Bound states of a waveguide junction with three leads

· · ↑ · · · · ·
· · A B · C · ·
· · · D · E · ↑
· · F G H I J K
· L M · N · O ·
← P · · Q · R ·

The lettered columns are 4, 5, 4, 3, 4, 5 and 5 wide, and the rows, from the top, 3, 4, 5, 5 and 4 high. Each arrow continues its row or column to infinity. With hard walls, bound the eigenvalues λₙ of −∇² below the continuum.

Bounds are rounded outwards (lower ones down, upper ones up). Gaps and binding energies come from the printed numbers.

The leads are 4 and 5 wide, so the continuum's edge is π²/25 = 0.3947842. Hersch's method gives each shared border its own number p, and adds p∫ψ² over that border to the energy on one side and −p∫ψ² on the other, which changes nothing in total. Each piece then separates into intervals with these Robin coefficients at their ends (∞ at walls), and λ₁ is at least the lowest piece's level. The table gives each interval's two coefficients and its ground state, with rounded constants and coordinates measured within the piece, and adds up the exact levels, each rounded down.

piece | x ends: ground state | y ends: ground state | level ≥
A | (∞, −0.5): sinh(0.493x) | (∞, 0.39): sin(0.694y) | −0.243 + 0.481 = 0.238
B | (0.5, ∞): sin(0.572(4−x)) | (−0.41, ∞): sinh(0.283(3−y)) | 0.327 − 0.081 = 0.246
C | (∞, ∞): sin(πx/4) | (−0.64, ∞): sinh(0.607(3−y)) | 0.616 − 0.369 = 0.247
D | (∞, ∞): sin(πx/4) | (−0.61, 0.41): cosh(0.612(4−y) + 0.81) | 0.616 − 0.375 = 0.241
E | (∞, ∞): sin(πx/4) | (−0.61, 0.64): sinh(0.610(4−y) + 1.9) | 0.616 − 0.372 = 0.244
F | (∞, 0.06): sin(0.348x) | (0.05, ∞): sin(0.343(5−y)) | 0.121 + 0.117 = 0.238
G | (−0.06, 0.06): exp(−0.06x) | (∞, 0.61): sin(0.492y) | −0.004 + 0.242 = 0.238
H | (−0.06, −0.04): cosh(0.185(3−x) − 0.22) | (0.92, ∞): sin(0.525(5−y)) | −0.035 + 0.275 = 0.240
I | (0.04, −0.04): exp(0.04x) | (∞, 0.61): sin(0.492y) | −0.002 + 0.242 = 0.240
J | (0.04, 0.14): cos(0.178x − 0.22) | (0.39, ∞): sin(0.456(5−y)) | 0.031 + 0.207 = 0.238
K | (−0.14, ∞): sin(0.184(5−x)) | (∞, 0.39): sin(0.456y) | 0.033 + 0.207 = 0.240
L | (∞, −0.2): sin(0.190x) | (0.38, ∞): sin(0.454(5−y)) | 0.036 + 0.205 = 0.241
M | (0.2, ∞): sin(0.406(5−x)) | (∞, −0.05): sin(0.279y) | 0.164 + 0.077 = 0.241
N | (∞, ∞): sin(πx/3) | (0.92, −0.92): exp(0.92y) | 1.096 − 0.847 = 0.249
O | (∞, ∞): sin(πx/5) | (0.42, −0.39): sinh(0.389y + 1.6) | 0.394 − 0.152 = 0.242
P | (0.61, ∞): sin(0.593(4−x)) | (∞, −0.38): sinh(0.329y) | 0.351 − 0.109 = 0.242
Q | (∞, ∞): sin(πx/3) | (∞, −0.92): sinh(0.919y) | 1.096 − 0.845 = 0.251
R | (∞, ∞): sin(πx/5) | (∞, −0.42): sinh(0.382y) | 0.394 − 0.147 = 0.247

The lead at P, with p = −0.61, has π²/16 − 0.61² ≥ 0.244 and the leads at A and K, with p = −0.39, have π²/25 − 0.39² ≥ 0.242. So λ₁ ≥ 0.238.

Cutting off a lead 1.5 widths down with a Robin wall of coefficient κ leaves a tail that costs at least its threshold minus κ². So λₙ is at least the smaller of that and the cut region's n-th level, which finite elements bound by Lehmann–Goerisch. The same functions, with tails that decay at the rate κ, give upper bounds. Binding is the edge minus the upper bound.

n | widest lead's κ | lower | upper | binding/edge | gap/binding
1 | 0.3219 | 0.291113 | 0.291124 | 26.3% | 0.011%
2 | 0.2763 | 0.318355 | 0.318376 | 19.4% | 0.027%
3 | 0.1701 | 0.365799 | 0.365830 | 7.33% | 0.11%

Neumann cuts at the arrows' tails (Robin ones in narrower leads) leave level 4 at or above 0.3996, so exactly three levels lie below the edge. The maps give the trial probabilities in percent (uncertified), with the sign of ψ, or ± where both signs matter.

n = 1, with 2% in the leads:
 · <1 <1  · <1  ·  ·
 ·  · <1  ·  1  ·  ·
 ·  2  5  7 20 42 11
<1  1  · <1  ·  9  ·
<1  ·  · <1  · <1  ·

n = 2, with 1% in the leads:
  ·  <1  <1   ·  <1   ·   ·
  ·   ·  +2   ·  <1   ·   ·
  · +28 +26  +6  ±1  −9  −4
 +4 +17   ·  <1   ·  −2   ·
 <1   ·   ·  <1   ·  <1   ·

n = 3, with 7% in the leads:
  ·  <1  <1   ·  <1   ·   ·
  ·   ·  <1   ·  −1   ·   ·
  ·  +7  −6 −15 −16  ±5 +11
 +9 +21   ·  <1   ·  +1   ·
 +1   ·   ·  <1   ·  <1   ·